Sharing the kinetic energy among the terms of the potential −0.25/r^(3/2) − 2/r + ln r

In the continuum in three dimensions, H = −∇² + V(r) (ħ = 1, mass ½), with V(r) = −0.25/r^(3/2) − 2/r + ln r. Bound the lowest level E for ℓ = 0, ℓ = 4 and ℓ = 6 by splitting H into three one-term problems. Errors, in brackets, are relative to the kinetic energy.

Bounds are rounded outwards (lower ones down, upper ones up), and the scaled levels ε are rounded down. Errors come from the printed numbers.

Give each term a share x of T = −∇². The lowest level of a sum is at least the sum of the lowest levels, which by scaling are 0.00390625ε/x³ for −0.25/r^(3/2), 4ε/x for −2/r and [ε − ½ ln(1/x)] for ln r. Each ε is the level for coefficients of unit size. It depends on λ, where the centrifugal term is (λ² − ¼)/r². For −1/r, ε = −1/(1 + 2λ)². Validated node counts bound ε from below in the other cases. The best shares make ⟨T⟩ equal in the pieces' own ground states. Next, λ²/r² can have its own shares y, so that a piece's kinetic part is proportional to x(−d²/dr² − 1/(4r²)) + yλ²/r², and its own λ is λ√(y/x). The best y make the pieces agree on ⟨1/r²⟩ too. Moments are uncertified, as is a piece's slack, which is its energy in the true state minus its lowest level. Errors are measured from the middle of the true level's interval.

For ℓ = 0, λ = 0.5, and the true level has −1.51703 < E < −1.51702, ⟨T⟩ ≈ 2.58 and ⟨1/r²⟩ ≈ 5.13. With ε = −0.29863, −0.25 and 1.04433, equal shares give −0.031 − 3.000 + 0.495, or E ≥ −2.54 (40%), and ⟨T⟩ ≈ 0.283, 9.00 and 1.50. Shares 0.191, 0.618 and 0.191 give −0.1674 − 1.6181 + 0.2166, or E ≥ −1.569 (2.0%), with ⟨T⟩ ≈ 2.63, 2.62 and 2.62, and ⟨1/r²⟩ ≈ 6.34, 5.24 and 4.26. With both kinds of share:
term | x | y | own λ | ε | level | ⟨1/r²⟩ | share of slack
−0.25/r^(3/2) | 0.12 | 0.253 | 0.72601 | −0.070582 | −0.159555 | 5.18 | 30%
−2/r | 0.62 | 0.623 | 0.50121 | −0.249397 | −1.609013 | 5.17 | 9%
ln r | 0.26 | 0.124 | 0.34530 | 0.9101 | 0.236563 | 5.16 | 61%
This sums to E ≥ −1.533 (0.62%), so y removes 69% of the error. The radial function exp(−½r/b) has ⟨H⟩ ≈ 0.25/b² − 0.1107784/b^(3/2) − 1/b + 0.922784 + ln b. At b = 0.311 that is 2.58475 − 0.63873 − 3.21543 − 0.24518, so E ≤ −1.5145 (0.098%).

For ℓ = 4, λ = 4.5, and the true level has 2.1779042 < E < 2.1779043, ⟨T⟩ ≈ 0.677 and ⟨1/r²⟩ ≈ 0.0291. With ε = −0.00000809249, −0.01 and 2.49711, equal shares give −9×10⁻⁷ − 0.1200 + 1.9478, or E ≥ 1.827 (52%), and ⟨T⟩ ≈ 7.68×10⁻⁶, 0.360 and 1.50. Shares 0.0193, 0.243 and 0.7377 give −0.00440 − 0.16461 + 2.34500, or E ≥ 2.1759 (0.30%), with ⟨T⟩ ≈ 0.683, 0.677 and 0.678, and ⟨1/r²⟩ ≈ 0.0313, 0.0301 and 0.0289. With both kinds of share:
term | x | y | own λ | ε | level | ⟨1/r²⟩
−0.25/r^(3/2) | 0.0059 | 0.0209 | 8.4695 | −0.00000022377 | −0.0042560 | 0.0290
−2/r | 0.15 | 0.256 | 5.8788 | −0.00614421 | −0.1638456 | 0.0291
ln r | 0.8441 | 0.7231 | 4.1650 | 2.43068 | 2.3459378 | 0.0292
This sums to E ≥ 2.177836 (0.010%), so y removes 97% of the error. The radial function r⁴ exp(−½(r/b)^1.3) has ⟨H⟩ ≈ 1.11556925/b² − 0.02489717/b^(3/2) − 0.4211126/b + 1.5963675 + ln b. At b = 1.28 that is 0.6808894 − 0.0171923 − 0.3289942 + 1.8432276, so E ≤ 2.177931 (0.0040%).

For ℓ = 6, λ = 6.5, and the true level has 2.6006107 < E < 2.6006108, ⟨T⟩ ≈ 0.619 and ⟨1/r²⟩ ≈ 0.0133. With ε = −0.00000101928, −1/196 and 2.82191, equal shares give −1×10⁻⁷ − 0.0612 + 2.2726, or E ≥ 2.211 (63%), and ⟨T⟩ ≈ 9.68×10⁻⁷, 0.184 and 1.50. Shares 0.0118, 0.181 and 0.8072 give −0.002423 − 0.112752 + 2.714818, or E ≥ 2.59964 (0.16%), with ⟨T⟩ ≈ 0.616, 0.623 and 0.619, and ⟨1/r²⟩ ≈ 0.0138, 0.0137 and 0.0132. With both kinds of share:
term | x | y | own λ | ε | level | ⟨1/r²⟩
−0.25/r^(3/2) | 0.0034 | 0.0124 | 12.413 | −0.0000000243685 | −0.0024219 | 0.0135
−2/r | 0.1 | 0.189 | 8.9360 | −0.00280778 | −0.1123112 | 0.0133
ln r | 0.8966 | 0.7986 | 6.1345 | 2.76989 | 2.7153173 | 0.0133
This sums to E ≥ 2.600584 (0.0043%), so y removes 97% of the error. The radial function r⁶ exp(−½(r/b)^1.3) has ⟨H⟩ ≈ 1.29231406/b² − 0.01665508/b^(3/2) − 0.32403389/b + 1.84748242 + ln b. At b = 1.44 that is 0.62322244 − 0.00963836 − 0.22502353 + 2.21212553, so E ≤ 2.600687 (0.012%).